Which types of cubic operator raise the lower bound

Example 1: borinic acid, in 6-31G

Borinic acid (BH₃O, SMILES BO). Its nuclei are fixed at these points, in Å:
B 0.033 −0.703 0
O −0.121 0.614 0
H3 −0.956 −1.332 0
H4 1.094 −1.221 0
H5 0.668 1.157 0
We keep 12 electrons in 22 localized RHF/6-31G orbitals, and freeze 4 core electrons. Filled in Hartree–Fock: 1 = σ(B–O), 2 = σ(B–H3), 3 = σ(B–H4), 4 = sp(O), 5 = pz(O), 6 = σ(O–H5). Empty: 7 = pz(B), 8 = σ*(B–O), 9 = σ*(B–H3), 10 = σ*(B–H4), 11 = σ*(O–H5). Outer (empty, and beyond the valence shells): 12–15 = s, px, py, pz on B; 16–19 = s, px, py, pz on O; 20 = s on H3; 21 = s on H4; 22 = s on H5.

H is the Hamiltonian in these orbitals, defined by its integrals rounded to doubles, and E₀ is its lowest singlet energy, in this finite basis and not the continuum. Energies are in millihartree, measured from the Hartree–Fock energy, rounded to −101.27554 hartree. Hartree–Fock means the solution that our iterations reach, which need not be the lowest. Bounds are proved, rounding errors included, and other numbers are only computed. The bounds are rounded outwards, and the windows between them come from the printed numbers, as do percentages. A solve can stop short of its optimum, usually by under 0.1 millihartree, so two solves of the same program can differ slightly.

A lower bound L comes from a semidefinite program that writes H − L as a sum of squares, plus terms that vanish at this electron number and spin. The P, Q and G conditions supply the squares O†O in which O is a sum of terms a_p a_q (P), of terms a†_p a†_q (Q), or of terms a†_p a_q and a constant (G). The T2′ condition supplies (C + u)†(C + u) + (C + v)(C + v)†, whose three-body parts cancel. Here C is a sum of cubic terms a†_p a_q a_r, and u and v are sums of single annihilators. We use the doublet part of T2′, in which C has spin ½ and is a sum of terms E_pq a_r, where E_pq = a†_p↑ a_q↑ + a†_p↓ a_q↓. The dual program minimizes the energy over one- and two-electron density matrices that give the vanishing terms a zero mean and no allowed square a negative one. No real state need have these relaxed density matrices. A square's mean is a quadratic form in its coefficients, so each condition says that this form's matrix has no negative eigenvalue. To write it, we normal-order the terms with respect to Hartree–Fock, and count distinct products of spin-orbital operators as orthonormal.

An upper bound comes from a trial state, for which we try two or more choices of orbitals and starting point, suggested by a rough solve with T2′, and keep the most promising. Apart from the bound, we compute the state's second-order perturbation correction, from a random sample of its terms if there are too many to sum.

A selected-CI trial state of about 1.8 million determinants in localized orbitals gives E₀ ≤ −196.3, and second-order perturbation theory would lower its energy by 0.22. P, Q and G give E₀ ≥ −240.2, so the window between the bounds is 43.9 wide.

The whole T2′ matrix has rows for 22³ = 10648 index triples pqr. It gives E₀ ≥ −197.7, a window of 1.4. We now build it up by type, with u and v ranging over all orbitals. We sort the orbitals into classes: f = 1–6 (filled); e = 7–11 (empty valence); o = 12–22 (outer). A pattern such as o†fo stands for the terms a†_p a_q a_r with p in o, one of q and r in f and the other in o. Each round tries adding each of several patterns, and keeps the one that gains most per new triple. We stop after 11 rounds, or sooner if we have 94% of the whole matrix's gain or fewer than three candidates.

Before trying a change, we find the lowest and the fifth-lowest eigenvalue of the enlarged T2′ matrix at the present relaxed density matrices, in thousandths. A negative eigenvalue is a violation, and any above −0.05 is shown as 0.

We consider the patterns with a class for every index. A round's candidates are those that hold under 45% of all triples and would add something, counting as one any that would add the same triples. If that makes 20 or more, we cut them down to those that would add at least 10% to our triples, or at least 2% of all triples. If there are more than twelve candidates, we make a quick estimate of the lowest eigenvalue with each, and try the seven with the lowest ratio of that to (new triples)^0.6, and four others at random.

Round 1. We try 11 of the 18 candidates.
pattern | new triples | lowest eigenvalue | fifth
f†ff | 216 | −4.5 | −0.2
f†fe | 360 | −4.6 | −2.7
f†fo | 792 | −0.6 | 0
f†ee | 150 | −6.7 | 0
f†eo | 660 | 0 | 0
e†ff | 180 | −6.2 | −1.2
e†fe | 300 | −3.1 | −2.6
e†ee | 125 | −0.8 | 0
o†ff | 396 | −0.4 | 0
o†fe | 660 | −0.4 | 0
o†ee | 275 | 0 | 0
Gains (here and below, from the unrounded bounds), largest first: e†ff 3.2, f†fe 1.1, e†fe 0.77, f†ee 0.71, f†ff 0.09, o†ff 0.03, f†fo 0.01, o†fe 0.01, f†eo 0.00, e†ee 0.00, o†ee 0.00.
We add e†ff, which makes 180 triples and gives E₀ ≥ −237.0, a window of 40.7.

Round 2, with e†ff. We try 11 of the 17 candidates.
pattern | new triples | lowest eigenvalue | fifth
f†ff | 216 | −3.4 | −1.0
f†fe | 360 | −6.3 | −3.7
f†fo | 792 | −2.1 | −1.1
f†ee | 150 | −1.6 | 0
e†fe | 300 | −2.4 | −1.7
e†fo | 660 | −1.1 | −0.4
e†ee | 125 | −3.2 | −1.4
o†ff | 396 | −5.9 | −3.0
o†fo | 1452 | −0.9 | −0.5
o†ee | 275 | −1.8 | −0.9
o†oo | 1331 | −1.5 | −0.6
Gains, largest first: o†ff 11.6, f†fe 4.6, f†fo 1.6, o†oo 1.6, o†ee 1.3, e†fe 1.2, f†ff 1.1, e†ee 0.88, o†fo 0.68, e†fo 0.47, f†ee 0.01.
We add o†ff, which makes 576 triples and gives E₀ ≥ −225.4, a window of 29.1.

Round 3, with e†ff and o†ff. We try 11 of the 16 candidates.
pattern | new triples | lowest eigenvalue | fifth
f†ff | 216 | −3.5 | −1.8
f†fe | 360 | −6.0 | −3.8
f†ee | 150 | −1.4 | 0
f†eo | 660 | −0.1 | 0
e†fe | 300 | −3.1 | −2.1
e†ee | 125 | −3.8 | −1.8
e†oo | 605 | −0.2 | −0.1
o†fe | 660 | −1.9 | −1.3
o†ee | 275 | −1.0 | −0.6
o†eo | 1210 | −2.0 | −1.0
o†oo | 1331 | −0.6 | −0.3
Gains, largest first: f†fe 4.9, f†ff 3.4, e†fe 2.7, o†fe 2.3, o†eo 1.7, e†ee 1.2, o†oo 0.82, o†ee 0.57, e†oo 0.34, f†ee 0.15, f†eo 0.07.
We add f†ff, which makes 792 triples and gives E₀ ≥ −222.0, a window of 25.7.

Round 4, with e†ff, o†ff and f†ff. We try 11 of the 15 candidates.
pattern | new triples | lowest eigenvalue | fifth
f†fe | 360 | −5.2 | −3.1
f†fo | 792 | −2.3 | −0.8
f†ee | 150 | −5.8 | −0.8
f†oo | 726 | −1.1 | −0.1
e†fe | 300 | −3.8 | −2.7
e†fo | 660 | −2.3 | −1.0
e†ee | 125 | −2.6 | −1.3
e†eo | 550 | −1.2 | −0.7
o†fe | 660 | −2.5 | −1.7
o†fo | 1452 | −2.2 | −1.4
o†eo | 1210 | −2.0 | −0.9
Gains, largest first: f†fe 4.1, e†fe 3.6, o†fe 3.2, o†fo 2.4, f†fo 2.3, o†eo 1.8, e†fo 1.5, e†eo 1.2, e†ee 1.1, f†ee 0.98, f†oo 0.16.
We add e†fe, which makes 1092 triples and gives E₀ ≥ −218.3, a window of 22.0.

Round 5, with e†ff, o†ff, f†ff and e†fe. We try 11 of the 14 candidates.
pattern | new triples | lowest eigenvalue | fifth
f†fe | 360 | −4.4 | −1.7
f†fo | 792 | −1.8 | −0.7
f†ee | 150 | −5.6 | −1.5
f†eo | 660 | −1.8 | −0.7
f†oo | 726 | −2.5 | −0.8
e†fo | 660 | −3.0 | −1.8
e†ee | 125 | −4.0 | −0.9
o†fe | 660 | −1.9 | −1.3
o†fo | 1452 | −3.0 | −1.7
o†eo | 1210 | −2.0 | −0.8
o†oo | 1331 | −0.6 | −0.3
Gains, largest first: o†fo 4.7, f†fe 3.5, e†fo 3.1, o†fe 3.1, f†fo 2.2, o†eo 1.7, f†oo 1.6, f†eo 1.5, f†ee 1.2, o†oo 1.1, e†ee 0.89.
We add f†fe, which makes 1452 triples and gives E₀ ≥ −214.8, a window of 18.5.

Round 6, with e†ff, o†ff, f†ff, e†fe and f†fe. We try 11 of the 13 candidates.
pattern | new triples | lowest eigenvalue | fifth
f†fo | 792 | −1.1 | −0.9
f†ee | 150 | −2.2 | −0.1
f†eo | 660 | −1.4 | −0.2
f†oo | 726 | −1.6 | −0.1
e†fo | 660 | −2.0 | −1.1
e†ee | 125 | −1.4 | −0.3
e†oo | 605 | −0.5 | −0.1
o†fe | 660 | −1.8 | −1.0
o†fo | 1452 | −2.8 | −1.6
o†ee | 275 | −0.8 | −0.4
o†eo | 1210 | −2.6 | −1.2
Gains, largest first: o†fo 4.8, o†fe 3.1, e†fo 3.0, f†fo 2.6, o†eo 2.2, f†eo 1.4, f†oo 1.3, f†ee 0.71, e†ee 0.66, e†oo 0.50, o†ee 0.50.
We add e†ee, which makes 1577 triples and gives E₀ ≥ −214.1, a window of 17.8.

Round 7, with e†ff, o†ff, f†ff, e†fe, f†fe and e†ee.
pattern | new triples | lowest eigenvalue | fifth
f†fo | 792 | −1.1 | −1.0
f†ee | 150 | −2.2 | −0.1
f†eo | 660 | −1.4 | −0.1
f†oo | 726 | −1.6 | −0.1
e†fo | 660 | −2.0 | −1.0
e†eo | 550 | −0.9 | −0.4
e†oo | 605 | −0.4 | −0.2
o†fe | 660 | −1.9 | −1.0
o†fo | 1452 | −2.9 | −1.5
o†ee | 275 | −0.7 | −0.4
o†eo | 1210 | −2.7 | −1.2
o†oo | 1331 | −0.9 | −0.4
Gains, largest first: o†fo 4.8, o†fe 3.1, e†fo 3.0, f†fo 2.7, o†eo 2.6, o†oo 1.5, f†eo 1.3, f†oo 1.3, e†eo 0.90, f†ee 0.69, o†ee 0.52, e†oo 0.51.
We add o†fe, which makes 2237 triples and gives E₀ ≥ −211.1, a window of 14.8.

Round 8, with e†ff, o†ff, f†ff, e†fe, f†fe, e†ee and o†fe.
pattern | new triples | lowest eigenvalue | fifth
f†fo | 792 | −1.1 | −0.9
f†ee | 150 | −2.0 | −0.1
f†eo | 660 | −1.2 | −0.1
f†oo | 726 | −1.6 | −0.3
e†fo | 660 | −1.9 | −1.0
e†eo | 550 | −0.7 | −0.3
e†oo | 605 | −0.2 | −0.1
o†fo | 1452 | −2.8 | −1.6
o†ee | 275 | −0.8 | −0.4
o†eo | 1210 | −2.6 | −1.2
o†oo | 1331 | −0.8 | −0.4
Gains, largest first: o†fo 5.0, e†fo 3.3, o†eo 2.4, f†fo 2.2, f†oo 1.6, f†eo 1.5, o†oo 1.1, e†eo 0.81, f†ee 0.77, o†ee 0.69, e†oo 0.47.
We add f†ee, which makes 2387 triples and gives E₀ ≥ −210.3, a window of 14.0.

Round 9, with e†ff, o†ff, f†ff, e†fe, f†fe, e†ee, o†fe and f†ee.
pattern | new triples | lowest eigenvalue | fifth
f†fo | 792 | −1.0 | −0.6
f†eo | 660 | −1.9 | −0.3
f†oo | 726 | −2.3 | −0.4
e†fo | 660 | −2.0 | −1.1
e†eo | 550 | −0.4 | −0.2
e†oo | 605 | −0.2 | −0.1
o†fo | 1452 | −3.1 | −1.6
o†ee | 275 | −0.7 | −0.4
o†eo | 1210 | −2.4 | −1.2
o†oo | 1331 | −0.8 | −0.4
Gains, largest first: o†fo 6.1, e†fo 3.6, o†eo 2.2, f†fo 2.0, f†eo 2.0, f†oo 2.0, o†oo 1.1, o†ee 0.69, e†eo 0.67, e†oo 0.46.
We add e†fo, which makes 3047 triples and gives E₀ ≥ −206.7, a window of 10.4.

Round 10, with e†ff, o†ff, f†ff, e†fe, f†fe, e†ee, o†fe, f†ee and e†fo.
pattern | new triples | lowest eigenvalue | fifth
f†fo | 792 | −0.7 | −0.2
f†eo | 660 | −0.8 | −0.4
f†oo | 726 | −1.9 | −0.4
e†eo | 550 | −0.3 | −0.1
e†oo | 605 | −0.1 | −0.1
o†fo | 1452 | −2.2 | −1.3
o†ee | 275 | −0.5 | −0.3
o†eo | 1210 | −1.9 | −0.7
o†oo | 1331 | −0.6 | −0.3
Gains, largest first: o†fo 5.1, f†fo 1.7, f†oo 1.7, o†eo 1.7, f†eo 1.3, o†oo 0.84, e†eo 0.57, o†ee 0.45, e†oo 0.34.
We add o†fo, which makes 4499 triples and gives E₀ ≥ −201.6, a window of 5.3.

Round 11, with e†ff, o†ff, f†ff, e†fe, f†fe, e†ee, o†fe, f†ee, e†fo and o†fo.
pattern | new triples | lowest eigenvalue | fifth
f†fo | 792 | −0.3 | −0.1
f†eo | 660 | −0.9 | −0.3
f†oo | 726 | −0.5 | −0.2
e†eo | 550 | −0.1 | 0
e†oo | 605 | −0.1 | 0
o†ee | 275 | −0.2 | −0.1
o†eo | 1210 | −0.6 | −0.2
o†oo | 1331 | −0.4 | −0.2
Gains, largest first: f†eo 1.7, f†fo 0.81, o†eo 0.70, f†oo 0.60, o†oo 0.45, o†ee 0.29, e†eo 0.27, e†oo 0.17.
We add f†eo, which makes 5159 triples and gives E₀ ≥ −200.0, a window of 3.7.

So 48% of the triples gain 40.2 of the possible 42.5, or 95%.

Example 2: metaboric acid with its B–O3 bond stretched to 1.85 Å, in 6-31G

The definitions and methods carry over from above, with every symbol now referring to this example.

Metaboric acid (BHO₂, SMILES OB=O, with its heavy atoms numbered from the left), with its B–O3 bond stretched from 1.20 to 1.85 Å. Its nuclei are fixed at these points, in Å:
O1 0.106 −1.416 0
B 0.005 −0.115 0
O3 −0.026 1.735 0
H −0.664 −1.976 0
We keep 16 electrons in 26 localized RHF/6-31G orbitals, and freeze 6 core electrons. Filled in Hartree–Fock: 1 = sp(O1), 2 = pz(O1), 3 = σ(O1–B), 4 = σ(O1–H), 5 = σ(B–O3), 6 = s(O3), 7 = pz(O3), 8 = p(O3). Empty: 9 = σ*(O1–B), 10 = σ*(O1–H), 11 = p(B), 12 = pz(B), 13 = σ*(B–O3). Outer (empty, and beyond the valence shells): 14–17 = s, px, py, pz on O1; 18–21 = s, px, py, pz on B; 22–25 = s, px, py, pz on O3; 26 = s on H.

Energies are in millihartree, measured from the Hartree–Fock energy, rounded to −174.80468 hartree.

A selected-CI trial state of about 1 million determinants in natural orbitals gives E₀ ≤ −339.7, and second-order perturbation theory would lower its energy by 4.1. P, Q and G give E₀ ≥ −424.2, so the window between the bounds is 84.5 wide.

The whole T2′ matrix has rows for 26³ = 17576 index triples pqr. It gives E₀ ≥ −349.1, a window of 9.4. We now build it up by type, with u and v ranging over all orbitals. We sort the orbitals into classes: n = 1, 2, 6–8 (filled, on one atom); f = 3–5 (other filled); e = 9–13 (empty valence); o = 14–26 (outer). A pattern such as o†no stands for the terms a†_p a_q a_r with p in o, one of q and r in n and the other in o, and ∗ is any orbital.

We consider the patterns with at most one ∗.

Round 1. We try 11 of the 66 candidates.
pattern | new triples | lowest eigenvalue | fifth
n†nn | 125 | 0 | 0
f†n∗ | 705 | −4.8 | −0.2
f†ff | 27 | 0 | 0
f†fe | 90 | −2.6 | 0
f†f∗ | 441 | −3.4 | −0.2
e†n∗ | 1175 | −9.1 | −1.0
e†fe | 150 | −1.8 | 0
e†e∗ | 1175 | −9.1 | −2.6
o†nf | 390 | 0 | 0
∗†nn | 650 | −1.6 | −0.8
∗†ee | 650 | −14.8 | 0
Gains (here and below, from the unrounded bounds), largest first: ∗†ee 1.3, e†e∗ 0.80, e†n∗ 0.54, ∗†nn 0.16, f†n∗ 0.14, f†f∗ 0.06, f†fe 0.03, e†fe 0.02, n†nn 0.00, f†ff 0.00, o†nf 0.00.
We add ∗†ee, which makes 650 triples and gives E₀ ≥ −422.9, a window of 83.2.

Round 2, with ∗†ee. We try 11 of the 58 candidates.
pattern | new triples | lowest eigenvalue | fifth
n†nn | 125 | −4.1 | −0.5
n†nf | 150 | −10.9 | −0.3
n†n∗ | 1175 | −15.5 | −6.5
n†f∗ | 735 | −13.6 | −2.8
f†ne | 150 | −3.5 | −0.9
f†fe | 90 | −4.0 | −1.1
e†fe | 150 | −7.6 | −1.7
o†o∗ | 6591 | −8.4 | −4.2
∗†nn | 650 | −5.9 | −2.2
∗†nf | 780 | −12.8 | −3.1
∗†no | 3380 | −8.7 | −4.7
Gains, largest first: o†o∗ 10.3, ∗†no 7.7, n†n∗ 3.6, n†f∗ 2.3, ∗†nf 2.0, e†fe 1.4, ∗†nn 1.3, n†nf 1.2, f†fe 0.59, n†nn 0.29, f†ne 0.22.
We add e†fe, which makes 800 triples and gives E₀ ≥ −421.5, a window of 81.8.

Round 3, with ∗†ee and e†fe. We try 11 of the 56 candidates.
pattern | new triples | lowest eigenvalue | fifth
n†nn | 125 | −5.0 | −0.8
n†nf | 150 | −8.4 | −1.2
n†ne | 250 | −4.4 | −3.0
n†fe | 150 | −3.7 | −1.0
n†f∗ | 735 | −11.2 | −3.1
f†nf | 90 | −3.1 | −0.6
e†n∗ | 1175 | −13.9 | −5.9
e†eo | 650 | −2.0 | −0.8
o†no | 1690 | −7.1 | −2.3
o†eo | 1690 | −2.0 | −0.8
∗†nf | 780 | −10.3 | −3.0
Gains, largest first: o†no 5.6, e†n∗ 5.0, n†f∗ 2.1, ∗†nf 2.0, n†ne 0.80, n†nf 0.77, o†eo 0.72, n†nn 0.59, e†eo 0.58, n†fe 0.52, f†nf 0.27.
We add n†nf, which makes 950 triples and gives E₀ ≥ −420.7, a window of 81.0.

Round 4, with ∗†ee, e†fe and n†nf. We try 11 of the 53 candidates.
pattern | new triples | lowest eigenvalue | fifth
n†nn | 125 | −6.9 | −1.2
n†fe | 150 | −3.7 | −1.0
n†f∗ | 585 | −4.5 | −1.8
f†ne | 150 | −3.8 | −1.0
f†f∗ | 441 | −7.4 | −3.3
f†e∗ | 630 | −7.9 | −4.6
e†n∗ | 1175 | −14.5 | −7.0
o†nf | 390 | −1.2 | −0.4
o†e∗ | 2730 | −4.0 | −2.0
∗†nn | 650 | −8.3 | −4.4
∗†ff | 234 | −5.2 | −2.0
Gains, largest first: e†n∗ 5.4, f†e∗ 4.4, f†f∗ 2.8, ∗†nn 2.8, o†e∗ 2.6, ∗†ff 2.0, n†f∗ 1.3, n†nn 0.84, n†fe 0.60, f†ne 0.40, o†nf 0.22.
We add ∗†ff, which makes 1184 triples and gives E₀ ≥ −418.7, a window of 79.0.

Round 5, with ∗†ee, e†fe, n†nf and ∗†ff. We try 11 of the 51 candidates.
pattern | new triples | lowest eigenvalue | fifth
n†nn | 125 | −5.5 | −1.3
n†ne | 250 | −6.1 | −3.3
n†fe | 150 | −4.1 | −1.6
n†fo | 390 | −1.6 | −0.4
f†ne | 150 | −4.4 | −1.0
f†o∗ | 1521 | −7.0 | −3.4
e†nn | 125 | −3.7 | −0.9
e†n∗ | 1175 | −16.2 | −6.5
e†fo | 390 | −4.2 | −1.8
∗†nn | 650 | −8.9 | −4.0
∗†eo | 3380 | −12.3 | −6.1
Gains, largest first: ∗†eo 10.7, e†n∗ 7.8, f†o∗ 5.2, ∗†nn 4.0, e†fo 3.2, n†ne 1.5, n†nn 1.0, n†fe 0.99, f†ne 0.71, e†nn 0.61, n†fo 0.47.
We add e†fo, which makes 1574 triples and gives E₀ ≥ −415.5, a window of 75.8.

Round 6, with ∗†ee, e†fe, n†nf, ∗†ff and e†fo. We try 11 of the 44 candidates.
pattern | new triples | lowest eigenvalue | fifth
n†ne | 250 | −6.2 | −3.2
n†n∗ | 1025 | −9.0 | −6.0
n†e∗ | 1050 | −9.3 | −6.8
f†eo | 390 | −3.5 | −1.3
e†ne | 250 | −4.8 | −2.0
e†n∗ | 1175 | −14.4 | −5.7
e†oo | 845 | −0.9 | −0.4
o†f∗ | 1794 | −4.2 | −2.2
∗†nn | 650 | −8.9 | −4.2
∗†ne | 1300 | −12.1 | −6.5
∗†eo | 3380 | −10.5 | −5.1
Gains, largest first: ∗†eo 10.5, n†e∗ 8.5, e†n∗ 8.5, ∗†ne 7.3, o†f∗ 6.1, n†n∗ 5.9, ∗†nn 5.6, f†eo 2.3, e†ne 2.1, n†ne 1.7, e†oo 0.51.
We add ∗†nn, which makes 2224 triples and gives E₀ ≥ −409.9, a window of 70.2.

Round 7, with ∗†ee, e†fe, n†nf, ∗†ff, e†fo and ∗†nn. We try 11 of the 42 candidates.
pattern | new triples | lowest eigenvalue | fifth
n†ne | 250 | −5.6 | −1.8
n†f∗ | 540 | −5.1 | −2.2
n†eo | 650 | −4.5 | −0.9
n†e∗ | 1050 | −9.9 | −5.6
f†eo | 390 | −2.8 | −1.1
e†ne | 250 | −3.9 | −2.6
e†n∗ | 1050 | −9.6 | −5.0
o†eo | 1690 | −2.4 | −1.3
∗†nf | 630 | −8.8 | −3.9
∗†ne | 1300 | −10.2 | −5.6
∗†fe | 630 | −5.5 | −3.0
Gains, largest first: ∗†nf 15.8, e†n∗ 11.9, ∗†ne 10.7, n†e∗ 9.6, ∗†fe 4.5, n†eo 4.3, f†eo 2.8, e†ne 2.8, n†ne 2.6, n†f∗ 2.6, o†eo 2.5.
We add ∗†nf, which makes 2854 triples and gives E₀ ≥ −394.1, a window of 54.4.

Round 8, with ∗†ee, e†fe, n†nf, ∗†ff, e†fo, ∗†nn and ∗†nf. We try 11 of the 37 candidates.
pattern | new triples | lowest eigenvalue | fifth
n†n∗ | 900 | −5.3 | −2.0
n†fo | 390 | −0.8 | −0.1
n†e∗ | 1050 | −8.0 | −3.5
f†n∗ | 540 | −2.6 | −1.5
e†no | 650 | −2.3 | −1.3
e†n∗ | 900 | −5.3 | −3.7
e†e∗ | 900 | −5.3 | −3.7
o†ne | 650 | −5.0 | −1.9
o†no | 1690 | −4.0 | −3.0
∗†ne | 1300 | −11.7 | −6.2
∗†fe | 630 | −4.8 | −2.1
Gains, largest first: ∗†ne 14.6, n†e∗ 7.5, o†no 7.5, e†n∗ 7.4, o†ne 6.8, e†e∗ 6.2, n†n∗ 5.6, ∗†fe 4.8, e†no 2.9, f†n∗ 1.8, n†fo 0.64.
We add ∗†ne, which makes 4154 triples and gives E₀ ≥ −379.6, a window of 39.9.

Round 9, with ∗†ee, e†fe, n†nf, ∗†ff, e†fo, ∗†nn, ∗†nf and ∗†ne. We try 11 of the 29 candidates.
pattern | new triples | lowest eigenvalue | fifth
n†eo | 650 | −2.2 | −0.7
n†e∗ | 800 | −2.5 | −1.1
f†e∗ | 480 | −2.0 | −1.0
e†o∗ | 2145 | −3.1 | −1.5
o†no | 1690 | −3.9 | −2.8
o†fe | 390 | −2.1 | −1.0
o†fo | 1014 | −2.9 | −1.3
o†eo | 1690 | −3.4 | −1.7
o†e∗ | 2080 | −3.4 | −2.1
∗†fe | 630 | −3.1 | −1.6
∗†oo | 4394 | −3.6 | −1.6
Gains, largest first: o†no 9.5, o†e∗ 7.6, ∗†oo 6.8, e†o∗ 6.3, ∗†fe 5.7, o†fo 4.8, o†eo 4.3, n†e∗ 3.6, o†fe 3.5, f†e∗ 3.0, n†eo 2.8.
We add ∗†fe, which makes 4784 triples and gives E₀ ≥ −373.9, a window of 34.2.

Round 10, with ∗†ee, e†fe, n†nf, ∗†ff, e†fo, ∗†nn, ∗†nf, ∗†ne and ∗†fe. We try 11 of the 22 candidates.
pattern | new triples | lowest eigenvalue | fifth
n†oo | 845 | −2.4 | −0.4
n†o∗ | 2535 | −4.1 | −1.5
f†oo | 507 | −0.5 | −0.3
f†o∗ | 1521 | −1.8 | −0.7
e†no | 650 | −1.3 | −1.0
o†no | 1690 | −3.9 | −2.7
o†fo | 1014 | −3.2 | −1.4
o†eo | 1690 | −3.8 | −1.9
o†o∗ | 6591 | −5.1 | −4.0
∗†no | 3380 | −4.8 | −3.4
∗†fo | 1638 | −3.7 | −1.5
Gains, largest first: o†o∗ 15.6, ∗†no 14.3, o†no 9.2, n†o∗ 8.7, ∗†fo 6.2, o†eo 5.6, o†fo 5.3, f†o∗ 3.5, e†no 3.0, n†oo 2.5, f†oo 0.95.
We add o†no, which makes 6474 triples and gives E₀ ≥ −364.6, a window of 24.9.

Round 11, with ∗†ee, e†fe, n†nf, ∗†ff, e†fo, ∗†nn, ∗†nf, ∗†ne, ∗†fe and o†no. We try 11 of the 21 candidates.
pattern | new triples | lowest eigenvalue | fifth
n†no | 650 | −0.4 | −0.2
n†eo | 650 | −1.1 | −0.6
n†o∗ | 2535 | −1.8 | −1.0
f†no | 390 | −0.2 | −0.1
f†eo | 390 | −0.7 | −0.3
e†no | 650 | −1.0 | −0.6
o†fo | 1014 | −1.8 | −0.6
o†eo | 1690 | −1.5 | −1.0
o†o∗ | 4901 | −2.3 | −1.6
∗†fo | 1638 | −2.2 | −0.6
∗†eo | 3380 | −3.0 | −1.8
Gains, largest first: ∗†eo 9.1, o†o∗ 6.4, n†o∗ 5.6, ∗†fo 3.8, o†eo 3.2, n†eo 3.1, e†no 3.1, o†fo 3.0, n†no 2.0, f†eo 1.5, f†no 0.45.
We add n†eo, which makes 7124 triples and gives E₀ ≥ −361.5, a window of 21.8.

So 41% of the triples gain 62.7 of the possible 75.1, or 83%.

Example 3: hypofluorous acid with its O–F bond stretched to 2.30 Å, in 6-31G

The definitions and methods carry over from above, with every symbol now referring to this example.

Hypofluorous acid (FHO, SMILES OF), with its O–F bond stretched from 1.39 to 2.30 Å. Its nuclei are fixed at these points, in Å:
O 0.169 1.127 0
F −0.066 −1.161 0
H −0.754 1.43 0
We keep 14 electrons in 18 localized RHF/6-31G orbitals, and freeze 4 core electrons. Filled in Hartree–Fock: 1 = sp(O), 2 = pz(O), 3 = σ(O–F), 4 = σ(O–H), 5 = s(F), 6 = p(F), 7 = pz(F). Empty: 8 = σ*(O–F), 9 = σ*(O–H). Outer (empty, and beyond the valence shells): 10–13 = s, px, py, pz on O; 14–17 = s, px, py, pz on F; 18 = s on H.

Energies are in millihartree, measured from the Hartree–Fock energy, rounded to −174.52927 hartree.

A selected-CI trial state of about 1 million determinants in atom-centred orbitals gives E₀ ≤ −389.0, and second-order perturbation theory would lower its energy by 0.05. P, Q and G give E₀ ≥ −440.7, so the window between the bounds is 51.7 wide.

The whole T2′ matrix has rows for 18³ = 5832 index triples pqr. It gives E₀ ≥ −392.5, a window of 3.5. We now build it up by type, with u and v ranging over all orbitals. We sort the orbitals into classes: n = 1, 2, 5–7 (filled, on one atom); f = 3, 4 (other filled); e = 8, 9 (empty valence); o = 10–18 (outer). A pattern such as o†no stands for the terms a†_p a_q a_r with p in o, one of q and r in n and the other in o, and ∗ is any orbital.

We consider the patterns with at most one ∗ and, since their lowest eigenvalues all look small beside the whole matrix's gain, also those with two ∗.

Round 1. We try 11 of the 71 candidates.
pattern | new triples | lowest eigenvalue | fifth
n†fe | 40 | −0.9 | 0
e†ff | 8 | 0 | 0
e†e∗ | 136 | −2.5 | 0
e†o∗ | 486 | −1.6 | 0
o†fo | 324 | −1.4 | 0
∗†nn | 450 | −3.4 | −0.8
∗†fe | 144 | −1.9 | −0.3
∗†oo | 1458 | −2.1 | −0.3
∗†f∗ | 1224 | −7.9 | −4.9
e†∗∗ | 648 | −4.2 | −1.7
∗†e∗ | 1224 | −7.5 | −5.0
Gains (here and below, from the unrounded bounds), largest first: ∗†e∗ 4.6, ∗†f∗ 4.6, e†∗∗ 0.57, ∗†oo 0.54, ∗†nn 0.19, o†fo 0.05, ∗†fe 0.05, e†e∗ 0.03, n†fe 0.02, e†o∗ 0.02, e†ff 0.01.
We add ∗†e∗, which makes 1224 triples and gives E₀ ≥ −436.1, a window of 47.1.

Round 2, with ∗†e∗. We try 11 of the 34 candidates.
pattern | new triples | lowest eigenvalue | fifth
n†nn | 125 | −2.1 | −0.6
n†fo | 180 | −1.5 | −0.8
f†f∗ | 120 | −2.7 | −0.5
o†nf | 180 | −3.4 | −0.4
o†no | 810 | −4.1 | −1.3
o†fo | 324 | −3.3 | −1.4
o†f∗ | 540 | −6.8 | −2.1
∗†nf | 360 | −5.2 | −1.9
n†∗∗ | 1280 | −8.7 | −4.2
∗†f∗ | 1080 | −10.1 | −5.1
e†∗∗ | 512 | −3.4 | −1.8
Gains, largest first: ∗†f∗ 15.4, n†∗∗ 9.0, o†f∗ 7.8, o†no 5.3, ∗†nf 4.7, e†∗∗ 3.4, o†fo 2.8, o†nf 1.9, f†f∗ 1.6, n†fo 1.2, n†nn 1.1.
We add o†f∗, which makes 1764 triples and gives E₀ ≥ −428.3, a window of 39.3.

Round 3, with ∗†e∗ and o†f∗. We try 11 of the 31 candidates.
pattern | new triples | lowest eigenvalue | fifth
n†nn | 125 | −2.1 | −0.9
f†f∗ | 120 | −2.3 | −0.4
f†oo | 162 | −0.6 | −0.1
f†o∗ | 414 | −2.1 | −0.6
e†f∗ | 120 | −2.9 | −0.6
o†nn | 225 | −4.1 | −2.3
o†o∗ | 1539 | −3.6 | −2.4
∗†nn | 450 | −5.6 | −3.1
∗†nf | 180 | −3.3 | −1.7
∗†fo | 324 | −2.2 | −0.8
∗†f∗ | 540 | −5.4 | −2.9
Gains, largest first: ∗†nn 15.8, o†nn 9.8, o†o∗ 8.6, ∗†f∗ 7.6, ∗†nf 3.4, e†f∗ 3.0, ∗†fo 2.6, n†nn 1.8, f†o∗ 1.7, f†f∗ 1.4, f†oo 0.43.
We add o†nn, which makes 1989 triples and gives E₀ ≥ −418.6, a window of 29.6.

Round 4, with ∗†e∗, o†f∗ and o†nn. We try 11 of the 29 candidates.
pattern | new triples | lowest eigenvalue | fifth
n†nn | 125 | −2.5 | −1.1
n†f∗ | 300 | −3.4 | −1.6
n†oo | 405 | −2.0 | −0.2
f†f∗ | 120 | −2.2 | −0.5
f†oo | 162 | −0.4 | −0.1
e†f∗ | 120 | −2.9 | −1.0
e†oo | 162 | −0.3 | −0.1
∗†nn | 225 | −4.0 | −1.7
∗†nf | 180 | −3.5 | −1.8
∗†f∗ | 540 | −5.6 | −3.3
e†∗∗ | 512 | −3.9 | −1.4
Gains, largest first: ∗†f∗ 10.8, e†∗∗ 9.4, ∗†nf 6.3, e†f∗ 6.0, ∗†nn 6.0, n†f∗ 3.9, n†nn 3.4, f†f∗ 1.6, n†oo 1.1, e†oo 0.36, f†oo 0.30.
We add e†f∗, which makes 2109 triples and gives E₀ ≥ −412.6, a window of 23.6.

Round 5, with ∗†e∗, o†f∗, o†nn and e†f∗. We try 11 of the 28 candidates.
pattern | new triples | lowest eigenvalue | fifth
n†nn | 125 | −2.9 | −1.3
n†n∗ | 675 | −5.3 | −2.9
n†f∗ | 300 | −2.8 | −1.5
f†f∗ | 120 | −2.4 | −0.5
o†no | 810 | −3.2 | −3.0
o†o∗ | 1539 | −3.4 | −3.0
∗†nn | 225 | −4.6 | −1.9
∗†nf | 140 | −2.4 | −1.5
n†∗∗ | 1280 | −7.2 | −3.7
∗†f∗ | 420 | −3.9 | −2.0
e†∗∗ | 392 | −2.5 | −0.5
Gains, largest first: n†∗∗ 11.5, n†n∗ 8.6, ∗†nn 7.6, o†o∗ 6.1, o†no 4.9, ∗†f∗ 4.8, n†nn 3.8, n†f∗ 3.4, e†∗∗ 3.4, ∗†nf 3.0, f†f∗ 1.5.
We add ∗†nn, which makes 2334 triples and gives E₀ ≥ −405.0, a window of 16.0.

Round 6, with ∗†e∗, o†f∗, o†nn, e†f∗ and ∗†nn. We try 11 of the 24 candidates.
pattern | new triples | lowest eigenvalue | fifth
n†no | 450 | −1.6 | −0.7
n†n∗ | 550 | −2.5 | −1.8
n†f∗ | 300 | −2.4 | −1.3
n†oo | 405 | −1.5 | −0.2
f†n∗ | 220 | −1.3 | −0.7
f†f∗ | 120 | −2.2 | −0.7
e†no | 180 | −1.0 | −0.2
e†oo | 162 | −0.2 | −0.1
∗†nf | 140 | −2.2 | −1.3
f†∗∗ | 462 | −2.7 | −0.9
∗†f∗ | 420 | −3.2 | −2.1
Gains, largest first: ∗†f∗ 4.3, n†n∗ 4.2, n†f∗ 3.2, n†no 2.9, ∗†nf 2.7, f†∗∗ 2.5, f†f∗ 1.6, f†n∗ 1.5, n†oo 1.2, e†no 0.57, e†oo 0.13.
We add ∗†nf, which makes 2474 triples and gives E₀ ≥ −402.2, a window of 13.2.

Round 7, with ∗†e∗, o†f∗, o†nn, e†f∗, ∗†nn and ∗†nf. We try 11 of the 20 candidates.
pattern | new triples | lowest eigenvalue | fifth
n†no | 450 | −1.1 | −0.5
n†fo | 180 | −0.3 | −0.2
n†f∗ | 200 | −1.3 | −0.4
n†oo | 405 | −1.3 | −0.3
f†no | 180 | −0.5 | −0.1
e†no | 180 | −0.8 | −0.2
o†no | 810 | −2.4 | −1.8
o†oo | 729 | −1.7 | −0.5
o†o∗ | 1539 | −2.5 | −2.0
n†∗∗ | 1055 | −2.0 | −1.1
∗†f∗ | 280 | −1.3 | −0.4
Gains, largest first: o†o∗ 5.2, o†no 4.5, n†∗∗ 4.5, n†no 2.3, ∗†f∗ 1.5, n†oo 1.2, o†oo 1.2, n†f∗ 1.0, e†no 0.58, f†no 0.55, n†fo 0.53.
We add o†no, which makes 3284 triples and gives E₀ ≥ −397.7, a window of 8.7.

Round 8, with ∗†e∗, o†f∗, o†nn, e†f∗, ∗†nn, ∗†nf and o†no. We try 11 of the 18 candidates.
pattern | new triples | lowest eigenvalue | fifth
n†no | 450 | −0.3 | −0.2
n†fo | 180 | −0.3 | −0.1
n†f∗ | 200 | −1.1 | −0.3
n†oo | 405 | −0.5 | −0.3
f†o∗ | 414 | −0.9 | −0.2
e†oo | 162 | −0.1 | 0
o†oo | 729 | −0.7 | −0.2
∗†oo | 1458 | −1.2 | −0.8
n†∗∗ | 1055 | −1.3 | −0.6
f†∗∗ | 422 | −1.0 | −0.2
∗†f∗ | 280 | −1.1 | −0.4
Gains, largest first: n†∗∗ 3.0, ∗†oo 2.0, n†no 1.6, ∗†f∗ 1.5, f†∗∗ 1.4, f†o∗ 1.2, n†oo 0.93, n†f∗ 0.88, o†oo 0.61, n†fo 0.51, e†oo 0.11.
We add ∗†f∗, which makes 3564 triples and gives E₀ ≥ −396.2, a window of 7.2.

Round 9, with ∗†e∗, o†f∗, o†nn, e†f∗, ∗†nn, ∗†nf, o†no and ∗†f∗.
pattern | new triples | lowest eigenvalue | fifth
n†no | 450 | −0.5 | −0.2
n†oo | 405 | −0.6 | −0.2
n†o∗ | 855 | −0.7 | −0.3
f†no | 180 | −0.1 | 0
f†oo | 162 | −0.2 | −0.1
f†o∗ | 342 | −0.2 | −0.1
e†no | 180 | −0.2 | −0.1
e†oo | 162 | −0.1 | 0
e†o∗ | 342 | −0.2 | −0.1
o†oo | 729 | −0.7 | −0.3
∗†no | 810 | −0.5 | −0.3
∗†oo | 1458 | −1.1 | −0.6
Gains, largest first: ∗†no 2.0, ∗†oo 2.0, n†o∗ 1.9, n†no 1.3, n†oo 0.95, o†oo 0.83, e†o∗ 0.62, f†o∗ 0.58, e†no 0.51, f†oo 0.30, f†no 0.26, e†oo 0.12.
We add n†no, which makes 4014 triples and gives E₀ ≥ −394.9, a window of 5.9.

So 69% of the triples gain 45.8 of the possible 48.2, or 95%.